Particular solutions in a convex heptagon

The vertices are A(5, 0), B(7, 0), C(9, 3), D(9, 4), E(8, 6), F(0, 4) and G(0, 1), anticlockwise. Enclose the lowest eigenvalues of the continuum −∇² with hard walls.

Bounds are rounded outwards (lower ones down, upper ones up), and the relative error ε is rounded up.

In polar coordinates about a corner, with θ = 0 on the next side and continuous across the polygon, write [ν] = J_ν(0.75r) sin νθ. If ν is a multiple of 180°/angle, this vanishes on both adjacent sides. The sum u of the terms below solves −∇²u = 0.75²u exactly, and is fitted to be small on the walls. Every fit starts from an accurate finite-element estimate of the level.

corner | angle | terms | r, θ at (5, 2.5) | value there
A | 168.69° | 0.11[1.067] + 0.38[2.134] + 0.52[3.201] | 2.500, 90.0° | −0.002
B | 123.69° | 1.04[1.455] + 0.27[2.911] | 3.202, 72.3° | 0.502
C | 146.31° | 0.79[1.230] + 1.02[2.461] | 4.031, 97.1° | −0.085
D | 153.43° | 0.02[1.173] − 0.72[2.346] | 4.272, 84.0° | 0.103
E | 102.53° | 0.38[1.756] + 0.53[3.511] | 4.610, 35.4° | 0.270
F | 104.04° | 0.23[1.730] + 0.67[3.460] | 5.220, 73.3° | −0.176
G | 101.31° | 1.57[1.777] | 5.220, 28.0° | 0.386

side | u at its midpoint, corner by corner | proved bound on its size along the side
AB | −0.140 + 0.328 − 0.072 − 0.108 + 0.009 = 0.017 | 0.021
BC | 0.2533 + 0.1533 − 0.0196 − 0.1772 − 0.2074 = 0.0024 | 0.015
CD | 0.3069 + 0.0664 + 0.0129 − 0.0635 − 0.3127 = 0.0100 | 0.014
DE | 0.0757 + 0.1747 + 0.1961 − 0.0588 − 0.3734 = 0.0143 | 0.015
EF | −0.211 + 0.007 + 0.124 − 0.271 + 0.335 = −0.016 | 0.021
FG | 0.0898 − 0.1995 + 0.0808 + 0.0301 + 0.0030 = 0.0042 | 0.013
GA | 0.029 − 0.328 − 0.002 + 0.068 + 0.239 = 0.006 | 0.021

On the disc of radius 2.45 about (5, 2.5), the angular mean of u is 0.998 J₀(0.75r), whose square integrates to 0.998²π×2.45²(J₀² + J₁²), with J₀ = 0.318 and J₁ = 0.582 at the rim. So ‖u‖ ≥ 2.87. Then ε = (wall maximum)√area/‖u‖ ≤ 0.021√39.5/2.87 ≤ 0.046, and Moler–Payne puts a level between 0.75²/(1 ± ε), in [0.537, 0.590]. It is λ₁, since finite elements prove λ₂ ≥ 1.02. Longer sums, with the wavenumber refitted, give:

terms | relative error ε | lower | upper | time
16 | 0.042 | 0.540 | 0.589 | 0.3 s
24 | 0.0068 | 0.5602 | 0.5679 | 0.4 s
32 | 0.0025 | 0.5626 | 0.5655 | 0.4 s
40 | 7.5×10⁻⁵ | 0.563992 | 0.564078 | 0.6 s
48 | 1.1×10⁻⁵ | 0.564028 | 0.564042 | 0.6 s

With one corner left out and all 32 terms placed at the others, ε is 0.021 without A (ν = 1.067), 0.016 without B (ν = 1.455), 0.013 without C (ν = 1.230), 0.0099 without D (ν = 1.173), 0.0057 without F (ν = 1.730), 0.0042 without E (ν = 1.756) and 0.0025 without G (ν = 1.777).

Higher levels are enclosed in the same way, and numbered by finite-element bounds on their neighbours.

level | the one before ≤ | the next ≥ | ε, 48 terms | enclosure
2 | 0.565 | 1.58 | 1.7×10⁻⁵ | 1.033952 to 1.033988
3 | 1.04 | 1.80 | 7.1×10⁻⁵ | 1.60129 to 1.60153
4 | 1.61 | 2.35 | 5.8×10⁻⁵ | 1.82721 to 1.82743